Zero-point energy of ⁴⁰Ca²⁸Si from local energies

The ³Σ⁻ state of ⁴⁰Ca²⁸Si, not rotating and with electron spin ignored, is modelled in cm⁻¹ on the whole line by

H = −1.475 d²/dx² + V, V = 12250y² + 500y³ + 200y⁴, y = 1 − e⁻ˣ < 1.

Here x = 1.2(r − 2.789) for a bond length r in Å, and the reduced mass 16.456 u gives the kinetic coefficient K = 1.475. V was fitted to B3LYP/def2-TZVPP energies from 2.48 to 3.28 Å (rms error 2 cm⁻¹ about its unrounded minimum) and made to keep a single well outside that range; the rounded numbers define H.

Enclose the lowest eigenvalue E₀, and test the spectroscopic formulas for ⁴⁰Ca²⁸Si against it. All claims are about this model, not about experiment.

Bounds, including any figure marked "at least", are rounded outwards (lower ones down, upper ones up). Slacks and percentages come from the printed numbers.

Expanding, V = 12250(x² − 0.9592x³ + 0.5384x⁴ + …). Perturbation theory then gives levels Y₀₀ + ωₑ(v + ½) − ωₑxₑ(v + ½)², with ωₑ = 2√(1.475·12250) = 268.8401012, ωₑxₑ = 1.3531789 and Dunham's constant Y₀₀ = 0.0009676.

A Morse curve D(y − η)² has levels (2v + 1)√(KD)(1 − η) − K(v + ½)². With D = 11942.3 and η = −0.00026, V minus that curve is about −0.0008073 − 6.21y + 307.7y² + 500y³ + 200y⁴, which is at least −0.032 (lowest at y = 0.010). So

E₀ ≥ √(1.475·11942.3)·1.00026 − 1.475/4 − 0.032 ≥ 132.35.

For A = d/dx + W(y), H = K A†A + U with U = V − KW² + K(1 − y)dW/dy, so E₀ ≥ min U. A linear W repeats the Morse comparison. A term wy² in W would cancel the 500y³ at w ≈ 1.86, and keeps U bounded below for |w| < √(200/1.475) = 11.6. Take

W = −0.4796 + 91.13y + 1.858y²,
U ≈ 134.0775 − 0.003103y − 2.251y² + 0.5074y³ + 194.9y⁴.

U has minima 134.0710 at y = −0.077 and 134.0710 at y = 0.075, so E₀ ≥ 134.070. That removes 99% of the Morse bound's slack. It is still 0.013 under the best upper bound below, 134.0826738. In an uncertified grid solution the discarded K⟨A†A⟩ accounts for under 10⁻⁵ cm⁻¹, and the rest is the mean of U above the bound.

From above, take φ = exp(−90.63x − 91.1e⁻ˣ). Integrating by parts, 182.2⟨yⁿ⁺¹⟩ = (0.94 − n)⟨yⁿ⟩ + n⟨yⁿ⁻¹⟩, so ⟨y⟩ = 0.005159, ⟨y²⟩ = 0.0054867752, ⟨y³⟩ = 2.4711×10⁻⁵ and ⟨y⁴⟩ = 9.0063×10⁻⁵. The kinetic energy is 1.475·90.63/2, and

E₀ ≤ ⟨H⟩ ≈ 66.839625 + 67.212997 + 0.012356 + 0.018013, at most 134.08299.

The local energy Hφ/φ ≈ 134.047 − 8.062y + 8.665y² + 500y³ + 200y⁴ has variance σ² = 0.24290. Also V ≥ 11950(y + 0.0007)² − 0.3, which puts E₁ above 394.9. Temple's inequality, E₀ ≥ ⟨H⟩ − σ²/(E₁ − ⟨H⟩), then lowers ⟨H⟩ by 0.24290/(394.9 − 134.08299) ≈ 0.000931, to E₀ ≥ 134.08205.

Now multiply φ by a polynomial F(y). Any positive ψ gives Barta's bound E₀ ≥ min Hψ/ψ, which is the factorization with W = −ψ′/ψ; a linear program chooses F for it. Temple's bound uses the F of lowest energy (Ritz's). Each slack is the distance below 134.0826738, relative to the anharmonic shift |E₀ − ωₑ/2| = 0.337.

degree ≤ | Barta | slack | Temple | slack | Ritz (upper) | time
0 | −644.65 | 231000% | 134.08205 | 0.19% | 134.08299 | 200 ms
2 | 132.80 | 381% | 134.08203 | 0.19% | 134.08299 | 400 ms
4 | 134.040 | 13% | 134.0826729 | 0.00027% | 134.0826740 | 500 ms
6 | 134.0811 | 0.47% | 134.0826737 | 3.0×10⁻⁵% | 134.0826738 | 600 ms
8 | 134.082639 | 0.010% | 134.0826737 | 3.0×10⁻⁵% | 134.0826738 | 1.3 s

Barta's certificate for degree ≤ 6 is F = 1 + 0.0096907y − 0.01141y² − 0.626y³ − 0.661y⁴ − 0.428y⁵ + 0.72y⁶. Its local energy dips to 134.08116 at y = −0.148, 134.08110 at y = −0.014 and 134.08110 at y = 0.111, while φ has an rms width of 0.074 in y. Sturm's theorem shows that neither F nor (H − 134.0811)(Fφ)/φ has a root with y ≤ 1.

Barta's bound passes Temple's for φ alone at degree 8. For ⁴⁰Ca²⁸Si the best enclosure is 134.0826737 ≤ E₀ ≤ 134.0826738 cm⁻¹. Hence ωₑ/2 = 134.420 is too high by at least 0.33, ωₑ/2 − ωₑxₑ/4 = 134.081756 is too low by at least 0.00091 and ωₑ/2 − ωₑxₑ/4 + Y₀₀ = 134.0827235 is too high by at least 4.9×10⁻⁵.

Gaps and ratios use the printed bounds unless stated. Intermediate decimals and uncertified values are each rounded from full precision, but the tested formulas use the printed constants. The final lower bound is the table's at degree 6, and the worked certificates are lower rungs.